Relaxation rate of a birth–death process with saturable gain

A count n = 0, 1, 2, … rises by one at rate b(n) = n²/(n² + 9) + 4(n + 1)/(n + 2) (cooperative self-activation + saturable gain) and falls by one at rate d(n) = 2n (decay). Bound the generator's gap Δ, with no cut-off on n.

Bounds are rounded outwards (lower ones down, upper ones up), and the constant B in Hardy's inequality is rounded up. Percentages come from the printed bounds.

For any observable f, the differences f(n+1) − f(n) decay under a tridiagonal matrix whose row n is −d(n), a(n) = b(n) + d(n+1), −b(n+1). Constants drop out, so its lowest level is Δ. A positive trial vector with successive ratios v(n) gives Chen's Barta-type bound Δ ≥ inf κ(n), κ = a(n) − d(n)/v(n−1) − b(n+1)v(n).
With v = 1, κ = (2n⁶ + 14n⁵ + 66n⁴ + 224n³ + 413n² + 891n + 666)/[(n + 2)(n + 3)(n² + 9)(n² + 2n + 10)], and runs 37/30, 1.46, 1.61, 1.73, 1.81, 1.86, …. Its least value is at n = 0, so Δ ≥ 37/30.

From π(n+1)/π(n) = b(n)/d(n+1), the equilibrium π runs 0.298, 0.298, 0.206, 0.114, 0.053, 0.021, 0.0072, 0.0022, …, with median 1. Hardy's inequality gives Δ ≥ 1/(4B), where B is the largest product of a tail's probability and the resistance Σ1/(πb) between it and the median. From the unrounded π, the largest on each side are 1/b(0) = 1/2 for n = 0 and 0.1974 × 2.678 for n ≥ 3. So Δ ≥ 1/(4 × 0.529) ≥ 0.472.

To force κ ≥ x, take p(n) = b(n+1)v(n) from the pivots p(n) = a(n) − x − b(n)d(n)/p(n−1). Long values of b, d and a are shown to five digits, but used unrounded:
n | b | d | a | p at x = 1.5, rounded down | at 1.52, up
0 | 2 | 0 | 4 | 2.5 | 2.48
1 | 83/30 | 2 | 203/30 | 3.05 | 3.02
2 | 43/13 | 4 | 121/13 | 3.46 | 3.41
3 | 3.7 | 6 | 11.7 | 3.78 | 3.67
4 | 298/75 | 8 | 1048/75 | 4.06 | 3.8
5 | 991/238 | 10 | 3847/238 | 4.4 | 3.69
6 | 4.3 | 12 | 18.3 | – | 2.8
7 | 2297/522 | 14 | 20.400 | – | −3.12
As p(5) ≥ b(6), continue with v = 1. Then κ(6 + j) − 1.5 ≥ (j⁶ + 43j⁵ + 777j⁴ + 7561j³ + 41650j² + 122664j + 150192)/[2(j + 8)(j + 9)(j² + 12j + 45)(j² + 14j + 58)] ≥ 0, so Δ ≥ 1.5. The pivot −3.12 shows that a finite block has a level at or below 1.52, so Δ ≤ 1.52.

The same two tests, with x optimized:
pivots kept | tail v | Δ ≥ | Δ ≤ | width over the best upper bound | seconds
2 | 1 | 1.36 | 2.66 | 86% | 0.3
4 | 1 | 1.478 | 1.78 | 20% | 0.4
6 | 1 | 1.5060 | 1.558 | 3.4% | 0.4
7 | 1 | 1.5087 | 1.527 | 1.2% | 0.3
9 | 1 | 1.50979 | 1.5114 | 0.11% | 0.3
11 | 1 | 1.50985 | 1.50995 | 0.0066% | 0.4
13 | 1 | 1.50986 | 1.50987 | <0.001% | 0.4

So 1.50986 ≤ Δ ≤ 1.50987, a width of under 0.001% of the upper bound. Hardy reaches 31% of that bound, and v = 1 reaches 82%. The test function n has ⟨b⟩/Var n ≈ 2.86/1.88, about 1.01 times that bound (uncertified).